A particle in a convex octagon

The vertices are A(3, 0), B(6, 0), C(8, 1), D(7, 5), E(6, 6), F(5, 6), G(1, 4) and H(0, 1). Bound the lowest eigenvalue λ of the continuum −∇² with hard walls.

Bounds are rounded outwards (lower ones down, upper ones up), and mean energies are rounded up. Gaps and errors come from the printed bounds.

Each side has a linear function d that vanishes on it, and a point's distance from it is d/|∇d|.

side | function | length | value at (4, 3) | length/distance
AB | d₁ = y | 3 | 3 | 1
BC | d₂ = 2y + 6 − x | √5 | 8 | 5/8
CD | d₃ = 33 − 4x − y | √17 | 14 | 17/14
DE | d₄ = 12 − x − y | √2 | 5 | 2/5
EF | d₅ = 6 − y | 1 | 3 | 1/3
FG | d₆ = x + 7 − 2y | 2√5 | 5 | 2
GH | d₇ = 3x + 1 − y | √10 | 10 | 1
HA | d₈ = x + 3y − 3 | √10 | 10 | 1

The area is S = 34.5, the perimeter P = 22.570, and the last column adds up to Q = 7.5726. As 9d₁ + d₃ + 4d₆ = 61, the inradius is R ≤ 61/(9 + √17 + 4√5) ≤ 2.765. With j = 2.4048255… the first zero of J₀, the classical inequalities for convex regions give:

name | inequality | bound
Hersch | λ ≥ (π/2R)² | 0.3227
Makai | λ ≥ (πP/4S)² | 0.2640
Faber–Krahn | λ ≥ πj²/S | 0.5266
Pólya–Szegő | λ ≤ j²Q/2S | 0.6347
Pólya | λ ≤ (πP/2S)² | 1.057

Next, |∇ψ|² = (1/24)(∂xψ + 3∂yψ)² + (2/33)(2∂xψ − 3∂yψ)² + (7/88)(3∂xψ + ∂yψ)². The longest chords in these directions are 2×(1, 3) (between F and A), (13/8)×(2, −3) (between C and (19/4, 47/8)) and (32/13)×(3, 1) (between H and (96/13, 45/13)). On a chord t×v, the squared derivative along v costs at least π²/t², so λ ≥ π²(1/96 + 128/5577 + 1183/90112) ≥ 0.4588.

Barta's bound is the infimum of −∇²φ/φ for a positive φ. With φ = d₁^0.3 d₂^0.6 d₃^0.8 d₄^0.2 d₅^0.6 d₆^0.4 d₇^0.7 d₈^0.7 that ratio is

0.21/d₁² + 1.2/d₂² + 2.72/d₃² + 0.32/d₄² + 0.24/d₅² + 1.2/d₆² + 2.1/d₇² + 2.1/d₈² − 0.72/(d₁d₂) + 0.48/(d₁d₃) + 0.12/(d₁d₄) + 0.36/(d₁d₅) + 0.48/(d₁d₆) + 0.42/(d₁d₇) − 1.26/(d₁d₈) − 1.92/(d₂d₃) + 0.24/(d₂d₄) + 1.44/(d₂d₅) + 2.4/(d₂d₆) + 4.2/(d₂d₇) − 4.2/(d₂d₈) − 1.6/(d₃d₄) − 0.96/(d₃d₅) + 1.28/(d₃d₆) + 12.32/(d₃d₇) + 7.84/(d₃d₈) − 0.24/(d₄d₅) − 0.16/(d₄d₆) + 0.56/(d₄d₇) + 1.12/(d₄d₈) − 0.96/(d₅d₆) − 0.84/(d₅d₇) + 2.52/(d₅d₈) − 2.8/(d₆d₇) + 2.8/(d₆d₈).

Exact Bernstein coefficients on 22 triangles show it to be at least 0.439. At (4.5, 2.7), where d = (2.7, 6.9, 12.3, 4.8, 3.3, 6.1, 11.8, 9.6), it is 0.4406. This bound is below Faber–Krahn's.

Crouzeix–Raviart elements prove λ₂ ≥ 1.23, so Temple's bound is mean − variance/(1.23 − mean). The trial states are d₁d₂d₃d₄d₅d₆d₇d₈ times a polynomial. The mean energy and variance below belong to the polynomial that is best for Temple, and Rayleigh's upper bound has its own.

degree | terms | mean | variance | Temple | Rayleigh | gap/Rayleigh | time
0 | 1 | 0.6605 | 0.34051 | 0.0625 | 0.6605 | 91% | 10 ms
1 | 3 | 0.6576 | 0.3124 | 0.1118 | 0.6513 | 83% | 10 ms
2 | 6 | 0.6232 | 0.2605 | 0.1938 | 0.5999 | 68% | 20 ms
4 | 15 | 0.6201 | 0.2033 | 0.2867 | 0.5842 | 51% | 30 ms
6 | 28 | 0.6129 | 0.1682 | 0.3403 | 0.5792 | 41% | 40 ms
8 | 45 | 0.60442 | 0.14034 | 0.3800 | 0.5774 | 34% | 70 ms

Lehmann–Goerisch with 1121 quintic finite-element functions gives 0.5757797 ≤ λ ≤ 0.5757803. Measured from the latter, Temple's error at degree 8 is about 120 times Rayleigh's. At A, with 161.6°, ψ grows as r^1.11, but these polynomials as r².